Ground state of 27 particles with the inverse-cube repulsion 1/r³ in a 2D Mexican-hat trap

27 identical classical particles move in 2 dimensions, each with the energy U = ρ⁴/4 − ρ²/2 at distance ρ from the centre. Each of the 351 pairs adds v = 1/r³, with r the straight-line distance. Enclose the lowest energy E₀ over all configurations.

Bounds are rounded outwards (lower ones down, upper ones up). Gaps come from the printed bounds.

The tangent in r² at r = 2.24 gives v ≥ 0.22243 − 0.026599r² (rounded outwards). As Σ_pairs r² ≤ 27 Σρ², each particle is left with U − 0.718173ρ² ≥ −1.484, and E₀ ≥ 38. A regular 27-gon at ρ = 2.32 has the distances 0.539, 1.07, 1.587, 2.082, 2.55, 2.983, 3.375, 3.722, 4.018, 4.261, 4.445, 4.57, 4.632. Unrounded, they give v = 6.40, 0.816, 0.250, 0.111, 0.0603, 0.0377, 0.0260, 0.0194, 0.0154, 0.0129, 0.0114, 0.0105, 0.0101, with U = 4.5514, so E₀ ≤ 333.

The best of 600 numerical descents (3 mirror lines), with its particles grouped by ρ, and with distances and energies from the unrounded positions:
particles | ρ | azimuths φ (°) | nearest r | ΣU | Σv within
3 | 0.542 | 48 168 288 | 0.918 | −0.38 | 3.63
9 | 1.22 to 1.41 | 27 68 108 147 188 228 267 308 348 | 0.89 to 0.91 | −0.64 | 14.20
15 | 2.13 to 2.28 | 0 24 48 72 96 120 144 168 192 216 240 264 288 312 336 | 0.89 to 0.94 | 51.84 | 23.78
Pairs between rows add 15.83 (1 with 2), 4.89 (1 with 3), 35.36 (2 with 3). The total, verified and rounded up, gives E₀ ≤ 148.51.

Let K(x, x′) = Σ_m K_m(ρ, ρ′) cos m(φ − φ′). If each K_m is a positive semidefinite form in a few functions of ρ, then Σ_ij K, with i = j included, is a sum of squares. Subtracting it and sharing the one-body terms among the pairs gives E₀ ≥ 351 min [v − 2K(x, x′) + W(x) + W(x′)] with W = [U − K(x, x)]/26. With functions adapted to the trial configuration above, a semidefinite program picks K at sampled positions, and the minimum is then bounded rigorously on small cells, and far out by the growth of U. Its dual, the relaxed optimum, is a pair distribution that no configuration need have. The table gives its (uncertified) particle count and mean ρ in zones cut midway between the rows above. Gaps are relative to 27a|v′(a)| = 113, with a = 0.896 the median nearest distance.
functions for m = 0, 1, … | relaxed optimum | lower bound | gap | seconds
4 2 2 1 1 | 1.86 at 0.53, 12.43 at 1.49, 12.71 at 1.97 | 95.7 | 47% | 5.5
5 3 3 2 2 1 1 1 | 2.13 at 0.56, 7.44 at 1.24, 17.43 at 1.99 | 123.4 | 22% | 5.8
6 5 4 4 3 3 2 2 2 1 1 1 | 2.09 at 0.45, 9.02 at 1.24, 15.89 at 2.14 | 142.51 | 5.3% | 8.5
8 7 6 6 5 5 4 4 4 3 3 2 2 2 1 1 1 1 | 3.38 at 0.59, 9.26 at 1.39, 14.36 at 2.21 | 147.53 | 0.87% | 18
11 9 9 8 8 7 7 6 6 6 5 5 4 4 4 3 3 2 2 2 2 1 1 1 | 3.13 at 0.56, 9.3 at 1.37, 14.57 at 2.21 | 147.89 | 0.55% | 52

A harmonic costs nothing on a thin ring where its own sum vanishes. On the trial's largest row, the unrounded angles give Σ_ij cos m(φ − φ′) = 0, 0, 0.005, 0, 0, 0.04, 0, 0, 0.09, 0, 0, 0.08, 0, 0 for m = 1 to 14. Most of the best kernel's gap of 0.62 is lost in passing from sampled positions to whole cells.

The number n of particles with ρ < 1.75 is 12 in the trial and 12.43 in the best kernel's relaxed optimum. Once n is fixed, pairs with two, one or no particles there can have separate minima. For n = 12 a new kernel gives 66 × 0.41249 + 180 × 0.42128 + 105 × 0.42784 ≥ 147.97. One more kernel is made for n = 0 to 11 together and one for n = 13 to 27 together (180 s in all), and each n takes the best bound from any kernel, the earlier ones included:
n | E, at least
0 to 9 | 149.19
10 | 148.78
11 | 148.35
12 | 147.97
13 | 148.09
14 | 148.32
15 to 27 | 148.55
Bounds above 148.51 rule out all but n = 11 to 14 for a ground state. In all, 147.97 ≤ E₀ ≤ 148.51, a gap of 0.48% against the tangent's 98%.